Counting the vibrational levels of ⁴⁰Ca–²²Ne

Let ρ = r/(5.6 Å) > 0 be the scaled separation in ⁴⁰Ca–²²Ne, and u = 1/ρ. Without rotation, in cm⁻¹,

H = −B d²/dρ² + V, B = 0.03788, V = −7.9u⁶ − 25u⁸ + 22.5u¹⁰.

B belongs to the reduced mass 14.19 daltons. V was fitted to counterpoise-corrected CCSD(T) energies in a diffuse triple-zeta basis from 4.7 to 10.6 Å (rms error 3% of the depth), so its coefficients are not the true long-range constants. The rounded numbers define H, whose continuum starts at 0.

Bound the number N of negative eigenvalues, and the scattering length of this model. All claims are about this model, not about experiment.

Bounds on the scattering length, and figures marked "at least" or "at most", are rounded outwards (lower ones down, upper ones up).

The substitution ψ(ρ) = ρφ(u) turns ⟨H⟩/B into ∫(φ′² + qφ²)du, where bound states have φ(0) = 0, and

q = V/(Bu⁴) ≈ −208.6u² − 660u⁴ + 594u⁶.

The long tail is now a finite well, since q ≥ 0 beyond u ≈ 1.16953. Bargmann's bound is the integral of u|q| over that well, about 97.55 + 281.48 − 259.89 = 119.14, so N ≤ 119.

The curve Au¹⁰ − Cu⁶ is solvable at zero energy, by u·exp(−√(A/B)u⁴/4) times Laguerre polynomials, and gains a level each time C/√(AB) passes 5, 13, 21, …. It lies under V for A = 10 and C = 20.41, as 12.51 − 25u² + 12.5u⁴ ≥ 0. Then C/√(AB) = 33.16, so N ≤ 4.

By Sturm's oscillation theorem, N is the number of nodes of the solution of φ″ = qφ that decays into the repulsive wall; it need not vanish at u = 0. Enclose q between staircases and integrate from a point beyond which q ≥ 0. The higher staircase, started with φ = 0, raises H and can only lose nodes. The lower one, started with φ′ = 0, can only gain them. On 5 steps of 0.24, with the phase 0.24√(−q) of each step in units of π:

u | q at most | phase | nodes so far | q at least | phase | nodes so far
1.2 to 0.96 | 105 | – | 0 | −288 | 1.30 | 1
0.96 to 0.72 | −202 | 1.09 | 1 | −290 | 1.30 | 3
0.72 to 0.48 | −75 | 0.66 | 1 | −203 | 1.09 | 4
0.48 to 0.24 | −14 | 0.29 | 2 | −76 | 0.67 | 4
0.24 to 0 | 0 | – | 2 | −15 | 0.30 | 5

These staircases give 2 ≤ N ≤ 5. Once the two counts agree, no level crosses zero between the staircases, and the scattering length −5.6φ′(0)/φ(0) Å lies between theirs. Starting from u = 1.5:

steps | N | scattering length (Å) | time
16 | 3 to 4 | no bound | 20 ms
64 | 3 to 4 | no bound | 80 ms
256 | 3 to 4 | no bound | 10 ms
1024 | 3 | [−695, −148] | 50 ms
4096 | 3 | [−299, −213] | 200 ms
16384 | 3 | [−261, −239] | 800 ms
65536 | 3 | [−252.0, −246.8] | 3.2 s

So ⁴⁰Ca–²²Ne has exactly 3 vibrational levels in this model. Bargmann's integral is 39.7 times that, and the solvable curve has 1 too many. The semiclassical count, the integer part of ∫√(−q)du/π + 3/8 = 3.987, is right. Gribakin and Flambaum's estimate of the length is 10.1721(1 − tan 3.4871100π) = −240.88 Å, which is too high by at least 5.9 Å. Some other isotopes, with 65536 steps:

pair | B | semiclassical | N | scattering length (Å)
⁴⁰Ca–²⁰Ne | 0.04033 | 3.88 | 3 | [−12.982, −12.931]
⁴⁰Ca–²¹Ne | 0.03907 | 3.93 | 3 | [−34.64, −34.47]
⁴²Ca–²¹Ne | 0.03842 | 3.96 | 3 | [−72.25, −71.72]
⁴⁴Ca–²²Ne | 0.03667 | 4.05 | 4 | [77.44, 77.79]

Gaps and ratios use the printed bounds unless stated. Intermediate decimals and uncertified values are each rounded from full precision.